Enclosing the natural occupation numbers of methylenephosphorane

Methylenephosphorane, CH₅P, has the SMILES C=[PH3], whose order numbers its heavy atoms. The conformer taken has these (x, y, z) in Å and their images under x → −x: C1 (0, −0.16, 1.06), P2 (0, 0.02, −0.59), H on C1 (−0.92, 0.04, 1.60), H on P2 (0, 1.23, −1.38), H on P2 (−1.14, −0.59, −1.15). Ĥ is the Coulomb Hamiltonian of 8 electrons (18 more are frozen) in 8 orbitals: 8a′² 9a′² 3a″² 10a′² of Hartree–Fock (RHF) in cc-pVDZ, and the span of their 4 most occupied MP2 natural virtuals. Its rounded integrals define a finite-basis problem, not the continuum one. Energies are in mEh, with totals counted from E(RHF) = −381.417 Eh. The Fock levels are 8a′ −561 (48% on H), 9a′ −520, 3a″ −508 (57% on H), 10a′ −281 (80% on C1), 11a′ 400 (42% on P2), 4a″ 490, 12a′ 589 (48% on C1) and 5a″ 701 (50% on C1). Percentages are uncertified weights of orbitals on atoms (all H together) and, below, of vectors in excitations i → a of the RHF determinant (only the largest are listed).

ψ is the lowest of 900 ¹A′ states (in Cs), and n₁ ≥ … ≥ n₈ are the eigenvalues of its spin-summed one-electron density matrix. Given sharp floors L under its energy and β under the next level, bound them from the energies E and occupations of trial states φ: the normalized Møller–Plesset wavefunctions through a given order. Bounds are rounded outwards. Widths are taken from the printed bounds; other table entries, intermediate steps and diagnostics use unrounded values.

As an exception, sums of occupations come from their rounded bounds. The margin (±) from Weyl's inequality is rounded up.

The second ¹A′ level (83% 10a′ → 11a′), rounded down, is β = 368. A verified Cholesky factorization of Ĥ − β plus a rank-one term proves that only ψ lies below it (this step needs the whole matrix, and is not timed below). A converged Temple bound gives L ≈ −48.7301. By Eckart, the angle between φ and ψ has sin²θ ≤ (E − L)/(β − L). Half of any orbital's occupation is a probability, sin²α, and no measurement separates two states by more than their angle, so α moves by at most θ. By min–max this holds for each n_k.

Order 1 lies 2.9001 above L, so θ ≤ arcsin √(2.9001/416.730) ≈ 0.08352. Its n₅ = 0.0212 has α = 0.1032, so ψ's lies between 2 sin²(0.1032 − θ) and 2 sin²(0.1032 + θ), in [0.0007, 0.0689]. Its n₄ = 1.9791 has α = 1.4684, so ψ's lies between 2 sin²(1.4684 − θ) and 2 sin²(1.4684 + θ), in [1.931, 2]. Weyl's inequality with the trace distance gives only n₅ = 0.0212 ± 0.167, which does not even prove it positive. The last column divides by the uncertified true n₅ = 0.0329.
φ | dimension | ms to find φ | E − L | θ ≤ | true θ (uncertified) | n₄ of φ | of ψ | n₅ of φ | of ψ | width/n₅
RHF | 1 | <0.1 | 48.7 | 0.349 | 0.18 | 2 | [1.766, 2] | 0 | [0, 0.234] | 7.1
order 1 | 81 | 0.7 | 2.90 | 0.0836 | 0.048 | 1.9791 | [1.931, 2] | 0.0212 | [0.0007, 0.0689] | 2.1
order 2 | 611 | 1 | 0.300 | 0.0269 | 0.017 | 1.9713 | [1.957, 1.983] | 0.0288 | [0.017, 0.044] | 0.82
order 3 | 891 | 2 | 0.0390 | 0.00967 | 0.0063 | 1.9686 | [1.9635, 1.9732] | 0.0314 | [0.0267, 0.0365] | 0.30
order 4 | 900 | 2 | 0.00554 | 0.00365 | 0.0024 | 1.9676 | [1.9657, 1.9694] | 0.0324 | [0.0305, 0.0343] | 0.12
order 6 | 900 | 3 | 0.000124 | 0.000547 | 0.00036 | 1.9671 | [1.96677, 1.96734] | 0.0329 | [0.03258, 0.03315] | 0.017

With order 6's θ ≤ 0.000547:
occupation | φ's natural orbital | in φ | α | in ψ
n₁ | 81% 8a′ | 1.99843 | 1.54282 | [1.99837, 1.99850]
n₂ | 100% 3a″ | 1.98824 | 1.49403 | [1.98806, 1.98841]
n₃ | 76% 9a′ | 1.98182 | 1.47532 | [1.98161, 1.98204]
n₄ | 94% 10a′ | 1.96706 | 1.44210 | [1.96677, 1.96734]
n₅ | 95% 11a′ | 0.03286 | 0.12854 | [0.03258, 0.03315]
n₆ | 95% 12a′ | 0.01556 | 0.08832 | [0.01536, 0.01576]
n₇ | 87% 5a″ | 0.00877 | 0.06628 | [0.00862, 0.00892]
n₈ | 87% 4a″ | 0.00725 | 0.06026 | [0.00712, 0.00739]

The weak occupations, from n₅ on, add up to [0.0636, 0.0653], while 8 less the others gives [0.0637, 0.0652]. Between 0.02 and 1.98, a common rule for choosing active orbitals, lie n₄ to n₅, and provably no others. Lowering L by 0.1 would widen n₅ to [0.025, 0.042], by 1 to [0.012, 0.063] and by 10 to [0, 0.156].